Testing seven moments of three qubits

X, Y, Z are Pauli matrices. Does any state have these means?
  (a) ⟨Z₁⟩ = 0.7, ⟨Z₂⟩ = −0.2, ⟨Z₃⟩ = −0.9, ⟨X₁X₂⟩ = −0.2, ⟨Y₁Y₂⟩ = 0, ⟨Z₂Z₃⟩ = 0, ⟨X₁X₂Z₃⟩ = −0.2
  (b) ⟨Z₁⟩ = 0.5, ⟨Z₂⟩ = −0.5, ⟨Z₃⟩ = −0.4, ⟨X₁X₂⟩ = −0.4, ⟨Y₁Y₂⟩ = 0.4, ⟨Z₂Z₃⟩ = 0.7, ⟨X₁X₂Z₃⟩ = 0
  (c) ⟨Z₁⟩ = 0.5, ⟨Z₂⟩ = 0.5, ⟨Z₃⟩ = 0.1, ⟨X₁X₂⟩ = 0.5, ⟨Y₁Y₂⟩ = 0.5, ⟨Z₂Z₃⟩ = 0.4, ⟨X₁X₂Z₃⟩ = −0.3
  (d) ⟨Z₁⟩ = −0.3, ⟨Z₂⟩ = 0.1, ⟨Z₃⟩ = 0.9, ⟨X₁X₂⟩ = 0.7, ⟨Y₁Y₂⟩ = −0.5, ⟨Z₂Z₃⟩ = −0.3, ⟨X₁X₂Z₃⟩ = 0.9

(a) For A = x₁ + x₂·X₁X₂ + x₃·iY₁X₂ + x₄·Z₂ + x₅·Z₃ with real x, every state has ⟨A†A⟩ = xᵀMx ≥ 0. Here Mᵢⱼ is the real part of ⟨Oᵢ†Oⱼ⟩, for the operators O in A:
  M₁₁ = 1; M₁₂ = ⟨X₁X₂⟩; M₁₃ = 0; M₁₄ = ⟨Z₂⟩; M₁₅ = ⟨Z₃⟩
  M₂₂ = 1; M₂₃ = −⟨Z₁⟩; M₂₄ = 0; M₂₅ = ⟨X₁X₂Z₃⟩
  M₃₃ = 1; M₃₄ = −⟨Y₁Y₂⟩; M₃₅ = 0
  M₄₄ = 1; M₄₅ = ⟨Z₂Z₃⟩
  M₅₅ = 1
With the given numbers, M = [[1, −0.2, 0, −0.2, −0.9], [−0.2, 1, −0.7, 0, −0.2], [0, −0.7, 1, 0, 0], [−0.2, 0, 0, 1, 0], [−0.9, −0.2, 0, 0, 1]]. No principal 2 × 2 minor is negative. Completing squares,
  10xᵀMx = (2/5)(−x₁ + 5x₄)² + (1/10)(−7x₂ + 10x₃)² + (1/10)(−9x₁ − 2x₂ + 10x₅)² + (1/150)(15x₁ − 38x₂)² − (739/150)x₂².

The squared forms are independent, so a negative coefficient makes xᵀMx negative for some x, and no state has these means. For example, A = 2 + X₁X₂ + iY₁X₂ + 2Z₃ demands 10 + 4⟨X₁X₂⟩ + 8⟨Z₃⟩ − 2⟨Z₁⟩ + 4⟨X₁X₂Z₃⟩ ≥ 0, but 10 + 4·(−0.2) + 8·(−0.9) − 2·0.7 + 4·(−0.2) = −0.2.

(b) With the given numbers, M = [[1, −0.4, 0, −0.5, −0.4], [−0.4, 1, −0.5, 0, 0], [0, −0.5, 1, −0.4, 0], [−0.5, 0, −0.4, 1, 0.7], [−0.4, 0, 0, 0.7, 1]]. Completing squares,
  10xᵀMx = (1/10)(−4x₁ + 10x₂ − 5x₃)² + (1/10)(−4x₁ + 7x₄ + 10x₅)² + (1/30)(−4x₁ + 15x₃ − 8x₄)² + (1/2670)(−98x₁ + 89x₄)² + (1188/445)x₁².

No square has a negative coefficient, which proves nothing by itself. But the means are those of 2|↑↑↑⟩ − |↑↑↓⟩ − |↑↓↑⟩ − 3|↑↓↓⟩ − |↓↓↑⟩ + 2|↓↓↓⟩ (with Z = 1 on ↑), of squared norm 20.

(c) With the given numbers, M = [[1, 0.5, 0, 0.5, 0.1], [0.5, 1, −0.5, 0, −0.3], [0, −0.5, 1, −0.5, 0], [0.5, 0, −0.5, 1, 0.4], [0.1, −0.3, 0, 0.4, 1]]. Completing squares,
  10xᵀMx = (5/2)(−x₂ + 2x₃ − x₄)² + (1/10)(10x₁ + 5x₂ + 5x₄ + x₅)² + (1/20)(10x₂ − 10x₄ − 7x₅)² + (149/20)x₅².

The means pass, and are those of 3|↑↑↑⟩ + |↑↑↓⟩ + |↑↓↑⟩ + 2|↑↓↓⟩ + |↓↑↑⟩ + 2|↓↑↓⟩, of squared norm 20.

(d) With the given numbers, M = [[1, 0.7, 0, 0.1, 0.9], [0.7, 1, 0.3, 0, 0.9], [0, 0.3, 1, 0.5, 0], [0.1, 0, 0.5, 1, −0.3], [0.9, 0.9, 0, −0.3, 1]]. Completing squares,
  10xᵀMx = (1/10)(3x₂ + 10x₃ + 5x₄)² + (1/10)(10x₁ + 7x₂ + x₄ + 9x₅)² + (1/190)(27x₂ − 39x₄ + 19x₅)² + (1/13110)(69x₂ + 635x₄)² − (2164/69)x₄².

No state has these means: A = 1 + X₁X₂ − Z₂ − 2Z₃ demands 7 + 2⟨X₁X₂⟩ − 2⟨Z₂⟩ − 4⟨Z₃⟩ − 4⟨X₁X₂Z₃⟩ + 4⟨Z₂Z₃⟩ ≥ 0, but 7 + 2·0.7 − 2·0.1 − 4·0.9 − 4·0.9 + 4·(−0.3) = −0.2.